A ladder of bounds on the lowest ¹A₁, ³B₂ and ¹B₂ levels of He₂H₃⁵⁺ (centred square, R = 1.5 bohr)

Two electrons move in the continuum around fixed nuclei: He(1), He(2), H(2) and H(3) go round a square, at a distance R from H(1) at its centre, where R = 1.5. In atomic units Ĥ = h₁ + h₂ + 1/r₁₂, with h = −∇²/2 − 1/r_H(1) − 2/r_He(1) − 2/r_He(2) − 1/r_H(2) − 1/r_H(3). Energies omit the nuclear repulsion, 2·1/1.5 + 2·2/1.5 + 1/2.1213 + 2·2/2.1213 + 4/2.1213 + 2·2/3 ≈ 9.576. The point group is C2v, with H(1) at (0, 0, 0.30), He(1) at (0, 1.06, −0.76) and H(2) at (0, −1.06, 1.36) and the others placed by symmetry. In each of the sectors ¹A₁ (totally symmetric), ³B₂ (transforming like y) and ¹B₂, the levels are E₀ ≤ E₁ ≤ …, with each multiplet counted once. Enclose E₀.

Bounds are rounded outwards (lower ones and ρ down, upper ones up). Percentage gaps come from the printed numbers.

The simplest bound unites the centres. With the hydrogen-like g_A = −∇²/2 − 7/r_A, h = (1/7)g_H(1) + (2/7)g_He(1) + (2/7)g_He(2) + (1/7)g_H(2) + (1/7)g_H(3), so dropping the repulsion and filling each g's shells gives at least −49 for singlets (1s²) and −30.625 for triplets (1s 2s). The states of h below −1.13 are counted by the eigenvalues above 1 of its Birman–Schwinger kernel. Expanding that in 1925 Sturmians, with a bound on the rest, shows that eigenvalue number 29 is at most 0.984, so there are only 28: 12×a₁ + 7×b₂ + 6×b₁ + 3×a₂. Gaussian orbitals |i⟩ approximate those, and 4×a₁ + 3×b₂ + a₂ + b₁ more allow for correlation. Bounds on their residuals prove h ≥ Σ eᵢ|i⟩⟨i| − 1.13(1 − P), where P projects on all 37. These are the main ones used below, with their radius about the centre of charge, their mean inverse distance from each kind of centre (which shows where they sit) and their e:

orbital | √⟨r²⟩ | ⟨1/r_H(1)⟩ | ⟨1/r_He(1)⟩ | ⟨1/r_H(2)⟩ | e
1a₁ | 1.25 | 0.98 | 1.09 | 0.48 | −4.790
1b₂ | 1.47 | 0.69 | 1.31 | 0.43 | −4.259
2a₁ | 1.45 | 1.11 | 0.73 | 0.71 | −3.650
2b₂ | 1.89 | 0.67 | 0.53 | 0.87 | −2.821
3a₁ | 1.9 | 0.88 | 0.62 | 0.65 | −2.738

¹A₁ has 16·17/2 (a₁⊗a₁) + 10·11/2 (b₂⊗b₂) + 7·8/2 (b₁⊗b₁) + 4·5/2 (a₂⊗a₂) = 229 configurations. ³B₂ has 16·10 (a₁⊗b₂) + 7·4 (b₁⊗a₂) = 188 configurations. ¹B₂ has 16·10 (a₁⊗b₂) + 7·4 (b₁⊗a₂) = 188 configurations. Without repulsion a configuration has its bare energy, the sum of its e. A state with an electron outside P is only known to lie above −4.790 − 1.13 = −5.920, a ceiling on every bound from these orbitals. Bazley's projection restores part of the repulsion: by Cauchy–Schwarz, 1/r₁₂ is at least the operator that is (Q r₁₂ Q)⁻¹ on a set Q of configurations and 0 elsewhere, so that replacement lowers every level.

Alone in Q, a configuration is lifted by 1/⟨r₁₂⟩, which is less than its true ⟨1/r₁₂⟩, while the others stay at their bare energies. The lowest few are:

sector | configuration | bare | ⟨r₁₂⟩ | bare + 1/⟨r₁₂⟩ | ⟨1/r₁₂⟩
¹A₁ | (1a₁)² | −4.790 − 4.790 = −9.580 | 1.505 | −8.92 | 0.882
¹A₁ | (1b₂)² | −4.259 − 4.259 = −8.518 | 1.668 | −7.92 | 0.916
¹A₁ | 1a₁ 2a₁ | −4.790 − 3.650 = −8.440 | 1.644 | −7.83 | 0.832
¹A₁ | 1a₁ 3a₁ | −4.790 − 2.738 = −7.528 | 2.064 | −7.04 | 0.719
³B₂ | 1a₁ 1b₂ | −4.790 − 4.259 = −9.049 | 2.067 | −8.57 | 0.537
³B₂ | 1b₂ 2a₁ | −4.259 − 3.650 = −7.909 | 2.111 | −7.44 | 0.535
³B₂ | 1a₁ 2b₂ | −4.790 − 2.821 = −7.611 | 2.285 | −7.17 | 0.503
³B₂ | 1b₂ 3a₁ | −4.259 − 2.738 = −6.997 | 2.402 | −6.58 | 0.522
¹B₂ | 1a₁ 1b₂ | −4.790 − 4.259 = −9.049 | 1.164 | −8.19 | 1.17
¹B₂ | 1b₂ 2a₁ | −4.259 − 3.650 = −7.909 | 1.916 | −7.39 | 0.733
¹B₂ | 1a₁ 2b₂ | −4.790 − 2.821 = −7.611 | 2.241 | −7.16 | 0.573
¹B₂ | 1b₂ 3a₁ | −4.259 − 2.738 = −6.997 | 2.130 | −6.53 | 0.646

With Q made of all configurations of the lowest orbitals (52 s in all), each sector's first two levels are bounded as follows:

orbitals | size of Q in ¹A₁ | E₀ ≥ | E₁ ≥ | size of Q in ³B₂ | E₀ ≥ | E₁ ≥ | size of Q in ¹B₂ | E₀ ≥ | E₁ ≥
1 | 1 | −8.916 | −8.518 | 0 | −9.049 | −7.909 | 0 | −9.049 | −7.909
2 | 2 | −8.895 | −8.440 | 1 | −8.566 | −7.909 | 1 | −8.191 | −7.909
3 | 4 | −8.887 | −7.924 | 2 | −8.565 | −7.611 | 2 | −8.178 | −7.611
4 | 6 | −8.886 | −7.921 | 4 | −8.564 | −7.435 | 4 | −8.172 | −7.367
6 | 10 | −8.869 | −7.913 | 6 | −8.550 | −7.432 | 6 | −8.171 | −7.352
9 | 20 | −8.863 | −7.903 | 11 | −8.547 | −7.425 | 11 | −8.157 | −7.349
13 | 35 | −8.859 | −7.893 | 26 | −8.542 | −7.415 | 26 | −8.140 | −7.343
28 | 133 | −8.853 | −7.885 | 102 | −8.538 | −7.411 | 102 | −8.128 | −7.338
32 | 177 | −8.849 | −7.881 | 144 | −8.536 | −7.408 | 144 | −8.116 | −7.333
37 | 229 | −8.841 | −7.873 | 188 | −8.531 | −7.403 | 188 | −8.090 | −7.326

For a normalized ψ of K symmetrized correlated Gaussians, λ = ⟨Ĥ⟩ is an upper bound and r = (Ĥ − λ)ψ is the residual. If λ < ρ ≤ E₁, then (Ĥ − E₀)(Ĥ − ρ) ≥ 0, which gives Temple's E₀ ≥ λ − ‖r‖²/(ρ − λ). Even with half its kinetic energy, h is certified to stay above −7.6. So with T the electrons' kinetic energy and any s > 0, Ĥ + c ≥ (T + s)/2 for c = 15.2 + s/2. Dividing the product by Ĥ + c discounts the residual's short wavelengths, and gives the weighted bound E₀ ≥ λ − μ(ρ + c)/(ρ − λ) for a certified μ ≥ 2⟨r|(T + s)⁻¹|r⟩. Both norms are rounded up far enough to cover the rounding of λ.

¹A₁ has ρ = −7.873, s = 2 and c = 16.2:

K | λ | ‖r‖² | μ | Temple's bound | weighted bound | seconds
4 | −8.721 | 5.54 | 0.168 | −15.26 | −10.371 | 0.4
8 | −8.780 | 4.11 | 0.0671 | −13.32 | −9.397 | 0.7
16 | −8.801 | 2.09 | 0.0182 | −11.06 | −8.965 | 1.5
32 | −8.8079 | 1.05 | 0.00441 | −9.94 | −8.8472 | 3.3
64 | −8.80938 | 0.593 | 0.000712 | −9.443 | −8.81572 | 10
128 | −8.809618 | 0.244 | 8.79×10⁻⁵ | −9.071 | −8.810400 | 34
256 | −8.809647 | 0.0965 | 1.14×10⁻⁵ | −8.913 | −8.809749 | 130

In the last row ρ − λ = 0.936647, so the weighted bound subtracts 1.14×10⁻⁵·8.327/0.936647 ≤ 0.000102.

³B₂ has ρ = −7.403, s = 2 and c = 16.2:

K | λ | ‖r‖² | μ | Temple's bound | weighted bound | seconds
4 | −8.458 | 5.86 | 0.106 | −14.02 | −9.342 | 0.4
8 | −8.499 | 3.98 | 0.0341 | −12.14 | −8.773 | 0.8
16 | −8.5112 | 2.06 | 0.00987 | −10.38 | −8.5896 | 1.8
32 | −8.5147 | 1.09 | 0.00197 | −9.496 | −8.5303 | 4.1
64 | −8.51542 | 0.404 | 0.000313 | −8.879 | −8.51790 | 11
128 | −8.515520 | 0.231 | 4.03×10⁻⁵ | −8.724 | −8.515839 | 35
256 | −8.5155331 | 0.0836 | 5.34×10⁻⁶ | −8.5907 | −8.5155754 | 130

In the last row ρ − λ = 1.1125331, so the weighted bound subtracts 5.34×10⁻⁶·8.797/1.1125331 ≤ 0.0000423.

¹B₂ has ρ = −7.326, s = 2 and c = 16.2:

K | λ | ‖r‖² | μ | Temple's bound | weighted bound | seconds
4 | −7.945 | 5.11 | 0.137 | −16.21 | −9.910 | 0.3
8 | −7.994 | 4.22 | 0.0685 | −14.32 | −8.904 | 0.7
16 | −8.017 | 2.26 | 0.0221 | −11.29 | −8.301 | 1.5
32 | −8.0269 | 1.25 | 0.00512 | −9.82 | −8.0918 | 3.3
64 | −8.0286 | 0.637 | 0.000866 | −8.936 | −8.0396 | 10
128 | −8.02896 | 0.300 | 0.000122 | −8.456 | −8.03051 | 34
256 | −8.029009 | 0.101 | 1.52×10⁻⁵ | −8.173 | −8.029201 | 130

In the last row ρ − λ = 0.703009, so the weighted bound subtracts 1.52×10⁻⁵·8.874/0.703009 ≤ 0.000192.

Here are the lower bounds together. In brackets is each one's gap to the best upper bound, relative to the ionization energy (the ion's ground energy, from a separate trial function, less this level's upper bound: −4.786 + 8.809 = 4.023 for ¹A₁, −4.786 + 8.515 = 3.729 for ³B₂, −4.786 + 8.029 = 3.243 for ¹B₂).

method | ¹A₁ | ³B₂ | ¹B₂
united centres | −49 (999%) | −30.625 (593%) | −49 (1263%)
bare | −9.580 (19%) | −9.049 (14%) | −9.049 (31%)
Bazley, one configuration | −8.916 (2.6%) | −8.566 (1.4%) | −8.191 (5.0%)
Bazley, 37 orbitals | −8.841 (0.78%) | −8.531 (0.41%) | −8.090 (1.9%)
Temple | −8.913 (2.6%) | −8.5907 (2.0%) | −8.173 (4.4%)
weighted | −8.809749 (0.0025%) | −8.5155754 (0.0011%) | −8.029201 (0.0059%)
E₀ ∈ | [−8.809749, −8.809647] | [−8.5155754, −8.5155331] | [−8.029201, −8.029009]

³B₂ − ¹A₁ is in [0.2940716, 0.2942159], and the first row whose bound on ³B₂ proves that order is "Bazley, one configuration". ¹B₂ − ¹A₁ is in [0.780446, 0.780740], and the first row whose bound on ¹B₂ proves that order is "Bazley, one configuration". Adding at least 9.575 for the centres puts ¹A₁ above 0.765, at least 4.765 above separated ground-state He⁺ + He⁺ + H⁺ + H⁺ + H⁺ (−2 − 2 = −4). Adding at least 9.575 for the centres puts ³B₂ above 1.059, at least 5.059 above separated ground-state He⁺ + He⁺ + H⁺ + H⁺ + H⁺. The lowest triplet is ³B₂, as the same methods give ³A₁ ≥ −7.905, ³B₁ ≥ −7.074 and ³A₂ ≥ −6.573. The last trial functions have these means, which are not bounds (Σ runs over the electrons, and equivalent centres are averaged):

state | kinetic energy | r₁₂ | 1/r₁₂ | Σ1/r_H(1) | Σ1/r_He(1) | Σ1/r_H(2)
¹A₁ | 3.012 | 1.83 | 0.670 | 1.872 | 2.174 | 0.962
³B₂ | 3.985 | 2.15 | 0.511 | 1.615 | 2.397 | 0.903
¹B₂ | 3.394 | 1.50 | 0.867 | 1.834 | 2.120 | 0.987